Levels of a potential that changes its power, bounded by its classical partition function

In the continuum in three dimensions, H = −∇² + V(r) (ħ = 1, mass ½), with V(r) = 30(1 + r²)^(1/4). Bound the lowest level E for ℓ = 0, 1, 2, 3, 7, 8 and 10, from integrals of the Boltzmann factor e^(−tV). Errors, in brackets, are relative to the kinetic energy.

Bounds are rounded outwards (lower ones down, upper ones up). Errors come from the printed numbers, unless stated otherwise.

Dividing out r^ℓ makes each of these levels a ground state in D = 3 + 2ℓ dimensions. There the classical partition function is Z = cJ/t^(D/2), with J = ∫r^(D−1) e^(−tV) dr and c = 2^(1−D)/Γ(D/2). Golden–Thompson gives e^(−tE) ≤ Z for every t (Symanzik's bound). One can instead bound the kinetic energy by the density's entropy (log-Sobolev), and then use Gibbs' variational principle. That raises the bound to E ≥ (D ln(e/2) − ln Z)/t, which is exact for an oscillator. For comparison, Hardy's inequality gives E ≥ min[V + 0.25(D − 2)²/r²]. From above, ψ = e^(−tV/2) has the energy ⟨V⟩ + 0.25t²⟨V′²⟩, where V′ = 15r/(1 + r²)^(3/4). Integrals are enclosed in interval arithmetic, and errors are measured from the middle of a validated node count's interval.

For ℓ = 0, D = 3, c = 1/(2√π) and 37.1499 < E < 37.1500, with a kinetic energy near 3.16.
- Hardy's inequality gives the minimum of V + 0.25/r², at r ≈ 0.44, so E ≥ 32.64 (143%).
- Symanzik, at t = 0.62: J ≈ 5.061×10⁻¹⁰ and ln Z ≈ −21.953, so E ≥ 35.40 (55%).
- Log-Sobolev, at t = 0.48: J ≈ 5.45414×10⁻⁸, so tE is at least about 0.92056 + 16.88886, and E ≥ 37.102 (1.5%). Numerically, Gibbs' step causes 80% of the unrounded error.
- The trial state, at t = 0.48: ⟨V⟩ ≈ 34.018 and ⟨V′²⟩ ≈ 57.012, so E ≤ 37.31 (5.1%).

The log-Sobolev bound in the other sectors:
ℓ | c | t | J | ln Z | lower
1 | 1/(12√π) | 0.53 | 6.4528×10⁻⁹ | −20.3288 | 41.251 (1.8%)
2 | 1/(120√π) | 0.58 | 1.233×10⁻⁹ | −23.967 | 45.02 (2.0%)
3 | 1/(1680√π) | 0.62 | 4.814×10⁻¹⁰ | −27.302 | 48.48 (2.1%)
7 | 1/(518918400√π) | 0.8 | 3.318×10⁻¹¹ | −42.872 | 60.11 (1.9%)
8 | 1/(17643225600√π) | 0.85 | 1.765×10⁻¹¹ | −47.382 | 62.60 (1.8%)
10 | 1/(28158588057600√π) | 0.93 | 1.773×10⁻¹¹ | −55.462 | 67.22 (1.7%)

The other two lower bounds, the trial state's upper bound, and the true level with its uncertified kinetic energy:
ℓ | Hardy | Symanzik | trial state | E between | ⟨T⟩
1 | 37.46 (81%) | 38.65 (56%) | 41.62 (5.9%) | 41.3352 and 41.3353 | 4.80
2 | 41.74 (55%) | 41.66 (57%) | 45.55 (6.6%) | 45.143 and 45.144 | 6.16
3 | 45.59 (42%) | 44.47 (57%) | 49.15 (7.0%) | 48.634 and 48.635 | 7.32
7 | 58.1 (21%) | 54.1 (58%) | 61.07 (7.1%) | 60.308 and 60.309 | 10.7
8 | 60.7 (19%) | 56.2 (58%) | 63.59 (7.0%) | 62.804 and 62.805 | 11.3
10 | 65.5 (15%) | 60.1 (59%) | 68.24 (6.5%) | 67.430 and 67.431 | 12.5

Hardy beats Symanzik for ℓ = 2, 3, 7, 8 and 10, but never beats log-Sobolev here.